Extended Bose–Hubbard model on the face-centred cubic lattice at filling 1/2

Each site of the infinite face-centred cubic lattice holds any number of bosons, n = b†b. A site has 12 neighbours.
H = −Σ_⟨ij⟩ K_ij + 4 Σ_⟨ij⟩ n_i n_j + Σ u_i, with K_ij = b_i†b_j + h.c. and u = 50n(n − 1).
Bound e, the lowest energy per site at mean density ⟨n⟩ = 1/2.

Bounds and percentage ranges are rounded outwards (lower ends down, upper ends up), and the tail's coefficients down. Gaps and other percentages come from the printed numbers.

Anderson's bound writes H as a sum of overlapping cluster Hamiltonians h, each at least its lowest level. Single bonds need no chemical potential here. Each h conserves N = Σ n, so small N can be diagonalized (levels at or near the minimum are rounded down, to certified floors). For the tail of large N, h is bounded by a sum of one-site floors, since ±K_ij ≤ n_i + n_j, and n_i n_j ≥ 0.
A bond has h = −K₁₂ + 4n₁n₂ + (1/12)(u₁ + u₂). On |1, 1⟩, |2, 0⟩ (symmetrized) it is [4, −2; −2, 25/3]. For N = 0…2 the lowest levels are 0, −1.0001, 3.218. For whole n the floor is (25/6)n² − (31/6)n ≥ 8n − 29/3 on each end, so h ≥ 8N − 58/3, which is at least 4.6666 from N = 3 on. So e ≥ 6 × (−1.0001) ≥ −6.001.

For the star of bonds around a site, let h be 0.19u − 11.32n at the centre, plus the mean of 0.81u − 11.32n − 6K + 24n n_centre over its 12 neighbours. For N = 0…5 the lowest levels are 0, −11.601, −11.6119, −11.244, −10.764, −10.296, and none is below −11.599 from there to N = 18. For whole n the floor is 9.5n² − 26.82n ≥ 5n − 25.64 on the centre and 3.375n² − 4.8184n ≥ 5n − 6.4434 on each of 12 tips, so h ≥ 5N − 102.97, which is at least −7.97 from N = 19 on. The stars add up to H with u replaced by u − 22.64n, so e ≥ 11.32 − 11.6119 ≥ −0.292.

Trial states bound e from above. The best Gutzwiller product of one-site states that was found has probabilities P(0), P(1), … ≈ 0.504, 0.492, 0.004, <0.001, … with |⟨b⟩| = 0.56. From its unrounded amplitudes, on-site energy 0.3809, neighbours' interaction 6 and hopping −3.7556 give e ≤ 2.626. Products of clusters of 2 sites, holding 1/12 of the bonds, give 2.578. Those of 3 sites, holding 1/6 of the bonds, give 2.534. Those of 4 sites, holding 1/4 of the bonds, give 2.491.

In the table, a cluster's bonds first have equal weights within a class, each with its share of its ends. Then each u, n, K_ij and n_i n_j gets its own weight. The chemical potential is optimized for every entry. Sectors up to the listed N are certified one by one, on symmetric states, which hold the lowest level by Perron–Frobenius. A 4-clique is four mutually bonded sites, and also counts as two triangles on one bond. Gaps from the reweighted bounds to 2.491 are relative to T = 3.73, the size of the hopping energy in the cluster product.
clusters | sites | N ≤ | states in the largest sector | e ≥ (equal) | e ≥ (reweighted) | gap | seconds
bonds | 2 | 24 | 13 | −6.001 | −6.001 | 228% | 0.04
triangles | 3 | 5 | 5 | −0.527 | −0.527 | 81% | 0.02
4-cliques | 4 | 6 | 9 | −0.472 | −0.472 | 79% | 0.02
two triangles on one bond | 4, 4, 4 | 6 | 30 | −0.701 | −0.472 | 79% | 0.1
stars | 13 | 22 | 4224 | −0.286 | −0.281 | 74% | 2

For the stars, leaving the weights of n or of u unoptimized gives −0.281 or −0.286. With all weights free, also making equivalent sites agree on every P(n) up to n = 4 adds nothing visible. At the reweighted optimum (−0.281) the 13-site cluster has N = 1 and 12 with weights 0.50 and 0.50 (other N have weight under 0.01), and P(n) ≈ 0.500, 0.500, <0.001, … on a site of degree 12, against 0.504, 0.492, 0.004, <0.001, … in the cluster product. Thus −0.281 ≤ e ≤ 2.491, and the Gutzwiller bound is too high by 3.6% to 78% of T.

With the hopping scaled by s, using reweighted stars:
s | e ≥ | Gutzwiller e ≤ | its largest |⟨b⟩|
1/4 | −0.018 | 4.001 | 0
1/2 | −0.069 | 4.001 | 0
3/4 | −0.156 | 3.541 | 0.55
5/4 | −0.446 | 1.664 | 0.57
3/2 | −0.671 | 0.656 | 0.59
2 | −2.589 | −1.485 | 0.61
As e is concave in s, the true hopping energy at s = 1 is at least (−2.589 − 2.491)/1 = −5.08.